Partition function of an Ising spin glass on a 2×5 patch of the triangular lattice

Spins σ = ±1 on sites a to j have H = −ΣJσσ′ over 17 bonds.
J = 1: af, bg, ch, ci, fg
J = −1: bc, bh, dj, ej, gh
J = 3: ab, cd, di, hi, ij
J = −3: ag, de
Bound ln Z at kT = 4.

Bounds are rounded outwards (lower ones down, upper ones up), and the gaps between them come from the printed numbers.

As a trial state, keep only the tree ab, ag, bc, cd, de, di, fg, hi, ij. Correlations multiply along it, with t₁ = tanh(1/4) = 0.2449 and t₃ = tanh(3/4) = 0.6351, so the other bonds' J⟨σσ⟩ are: af via g, −t₁t₃; bg via a, −t₃²; bh via cdi, t₁t₃³; ch via di, t₃³; ci via d, t₃²; dj via i, −t₃²; ej via di, t₃³; gh via abcdi, −t₁t₃⁵. Gibbs–Bogoliubov adds (−t₁t₃ − t₃² + 2t₃³ + t₁t₃³ − t₁t₃⁵)/T to 10 ln 2 + 7 ln cosh(3/4) + 2 ln cosh(1/4), so ln Z ≥ 8.798. Retuning the tree's correlations gives 8.889, with cd moving most, to 0.81.

If a random tree contains each bond with probability ρ, then H is the mean of tree models with couplings J/ρ, and convexity bounds ln Z from above. With the two trees
ab, bc, cd, di, dj, ej, fg, gh, hi
af, ag, bg, bh, ch, ci, de, di, ij
equally likely, ln Z ≤ 10 ln 2 + 3 ln cosh(3/2) + 5 ln cosh(1/2) + ln cosh(3/4) ≤ 10.357. Weighting all spanning trees by Π|J| makes ρ = |J| times the effective resistance: it runs from about 0.26 on ci to about 0.80 on de. The unrounded values give 10.097.

Any n sites can hold Σρ ≤ n − 1, and within that limit the best ρ evens out |J|/ρ. Taking the densest part each time, and then contracting it, gives the bonds among c, d, e, h, i, j, with Σ|J| = 19 for five tree bonds; then ab, ag, bg, with Σ|J| = 7 for two tree bonds; then bc, bh, gh, with Σ|J| = 3 for one tree bond; then af, fg, with Σ|J| = 2 for one tree bond. So ln Z ≤ 10 ln 2 + 5 ln cosh(19/20) + 2 ln cosh(7/8) + ln cosh(3/4) + ln cosh(1/2) ≤ 9.976, whatever the signs.

Splitting Z by the relative signs of some spins merges them into one, which feels the sum of their fields. Each line bounds one branch's ln Z with its own best ρ, after any constant ΣJσσ′/T among the merged spins.
d = j: field 3c − 4e + 6i; −1/4 + 9 ln 2 + ln cosh(3/2) + 3 ln cosh(1) + 2 ln cosh(7/8) + ln cosh(3/4) + ln cosh(1/2) ≤ 9.208
d = −j: field 3c − 2e; 1/4 + 9 ln 2 + 2 ln cosh(7/8) + 2 ln cosh(3/4) + 2 ln cosh(5/8) + 2 ln cosh(1/2) ≤ 8.297
d = j = c: field −b − 4e + h + 7i; 1/2 + 8 ln 2 + ln cosh(7/4) + 2 ln cosh(1) + 2 ln cosh(7/8) + ln cosh(3/4) + ln cosh(1/2) ≤ 9.062
d = j = −c: field b − 4e − h + 5i; −1 + 8 ln 2 + ln cosh(5/4) + 2 ln cosh(1) + 2 ln cosh(7/8) + ln cosh(3/4) + ln cosh(1/2) ≤ 7.112
d = −j = c: field −b − 2e + h + i; 1 + 8 ln 2 + 2 ln cosh(7/8) + ln cosh(3/4) + 2 ln cosh(5/8) + 2 ln cosh(1/2) ≤ 8.096
d = −j = −c: field b − 2e − h − i; −1/2 + 8 ln 2 + 2 ln cosh(7/8) + ln cosh(3/4) + 2 ln cosh(5/8) + 2 ln cosh(1/2) ≤ 6.596
The table sums Z over these branches and those of further splits, giving each its own retuned tree for the lower bound. The spins are picked greedily for the upper bound, in an untimed search. Gaps are relative to ln Z − 10 ln 2, which by enumeration is 2.098.
spins merged | ln Z ≥ | ln Z ≤ | gap | time
dj | 8.920 | 9.546 | 30% | 0.08 s
djc | 8.936 | 9.537 | 29% | 0.2 s
djch | 8.957 | 9.461 | 24% | 0.2 s
djcha | 8.995 | 9.296 | 14% | 0.3 s
djchag | 9.028 | 9.029 | 0.048% | 0.06 s

Of eight rings of 3 bonds, abg, afg, dej and dij are frustrated; of seven rings of 4 bonds, abhg and cdji are frustrated. Enumeration gives the levels −23 (×6), −21 (×8), −19 (×2), −17 (×8), … and ln Z = 9.029. Bethe's choice ρ = 1 gives 9.049, which the bounds already show to be too high. At other temperatures, without branching, ln Z is bounded as follows.
T | tree ≥ | exact | reweighted ≤
16 | 7.05 | 7.07 | 7.15
8 | 7.42 | 7.48 | 7.77
2 | 13.64 | 13.84 | 16.54
1 | 24.66 | 24.97 | 31.72